A pseudospin-9/2 Bose gas with collision energies 6, 0, 1, 0, 8: bounds for all particle numbers

N bosons share the 10 states of a pseudospin f = 9/2, such as the lowest Landau level of a sphere with 9 vortices. With n_F the number of pairs of total spin F = 1, 3, 5, 7, 9,
H = 6 n₁ + n₅ + 8 n₉.
Bound the ground-state energy E_N for every N, and the energy per pair e = lim 2E_N/N².

Bounds are rounded outwards (lower ones down, upper ones up), and the certificate's constant and x_F terms down. Gaps and percentages come from the printed numbers.

The energy per pair is linear in the fractions x_F of pairs with each F, and any condensate bounds it from above. In one Zeeman state the x_F are squared Clebsch–Gordan coefficients, and the energies are about 8 for |9/2⟩, 4.235 for |7/2⟩, 3.711 for |5/2⟩, 3.220 for |3/2⟩ and 3.965 for |1/2⟩. The lowest has x = (0, 100/429, 7/39, 504/2431, 84/221). Among all superpositions of two Zeeman states, the following have the two lowest interior minima. The state √p |7/2⟩ + √(1 − p) |−3/2⟩ has (72/17) p² + (2135/663) (1 − p)² + (538/663) p(1 − p), which is 107736/53125 ≤ 2.0280 at p = 0.424. The state √p |5/2⟩ + √(1 − p) |−5/2⟩ has (4101/1105) p² + (4101/1105) (1 − p)² + (7507/2805) p(1 − p), which is at most 2.5248 at p = 1/2. Varying all 10 amplitudes gives e ≤ 1.8980, with x ≈ (0.002, 0.282, 0.066, 0.423, 0.227).

For k = 1, …, 9, the rank-k multipole's square, N + 2 Σ R_k(F) n_F with the 6j symbol R_k(F) = 10{9/2 9/2 F; 9/2 9/2 k}, isn't negative. So G_k = Σ R_k(F) x_F ≥ −1/(N − 1), which tends to 0. Minimizing over the x_F under such conditions bounds e from below. Start from e ≥ 0 at x₃ = 1, and each time impose the violated one that gains most. Bounds come from the unrounded minima.
1. G₁ = (−95 x₁ − 75 x₃ − 39 x₅ + 13 x₇ + 81 x₉)/99 is −25/33 there. Imposing G₁ ≥ 0 gains nothing, but moves the minimum to x₃ = 13/88 and x₇ = 75/88.
2. G₂ = (58 x₁ + 23 x₃ − 19 x₅ − 32 x₇ + 36 x₉)/66 is −0.362 there. Imposing G₂ ≥ 0 gives e ≥ 1.7285, at x₃ = 45/143, x₇ = 351/748 and x₉ = 191/884. In its place, G₃ (which was −0.21) would give 0.7701.
3. G₇ = (5746 x₁ − 11424 x₃ + 19176 x₅ + 4603 x₇ + 81 x₉)/43758 is −0.0324 there. Imposing G₇ ≥ 0 gives e ≥ 1.8908, at x₃ ≈ 0.284, x₅ ≈ 0.067, x₇ ≈ 0.421 and x₉ ≈ 0.228. In its place, G₃ (which was −0.030) would give 1.8398.
All 9 now hold. As Σ x_F = 1,
6 x₁ + x₅ + 8 x₉ ≥ 1.89079 + 3.499 G₁ + 5.9347 G₂ + 5.0111 G₇ + 1.59347 x₁,
so for every N, 1.89079 N(N − 1) − 14.4448 N ≤ 2E_N ≤ 1.8980 N(N − 1). This certificate is rounded. The unrounded one, which isn't printed, proves the stronger 1.8908.

Unrounded, the best condensate has, for k ≤ 8, G₁ ≈ 0, G₂ ≈ 0.00021, G₃ ≈ 0.011, G₄ ≈ 0.024, G₅ ≈ 0.29, G₆ ≈ 0.080, G₇ ≈ 0.00048, G₈ ≈ 0.16. With its energy rounded up to 1.8980, the excess of 0.00721 over 1.89079 comes from the certificate's terms (multiplier times value in the unrounded state), led by 1.59347·0.00215 for x₁ (48%), 5.0111·0.000484 for G₇ (34%) and 5.9347·0.000213 for G₂ (18%).

Any q of the bosons have at least the q-particle ground energy, so that energy per pair also bounds e. It can be taken for the plain H, or after subtracting the best multiples of the G_k.
q | levels | e ≥, plain | e ≥, with G_k | gap | time
2 | 5 | 0.0000 | 1.8908 | 0.52% | 1 ms
3 | 15 | 0.0726 | 1.8908 | 0.52% | 80 ms
4 | 43 | 0.3727 | 1.8908 | 0.52% | 0.2 s
6 | 227 | 0.8034 | 1.8908 | 0.52% | 0.5 s
8 | 910 | 0.9736 | 1.8908 | 0.52% | 2 s
Gaps are shares of 181/55 − 1.8980, the gain over the mean pair energy. So 1.8908 ≤ e ≤ 1.8980, with the lower bound from the unrounded certificate. With the energy capped at that upper bound, the linear program proves that the optimal condensate has x₁ ≤ 0.005 and a spin per boson, √(24.75 G₁), of at most 0.23.

At finite N, the bounds on E_N are:
N | ≥ (same certificate) | ≥ (linear program at this N) | ≤ (diagonalization) | ≤ (condensate)
5 | −17.3 | 0.0 | 5.0 | 19.0
6 | −15.0 | 0.0 | 12.1 | 28.5
8 | −4.9 | 11.3 | 27.3 | 53.2
9 | 3.0 | 20.5 | 42.3 | 68.4
12 | 38.1 | 58.5 | 90.8 | 125.3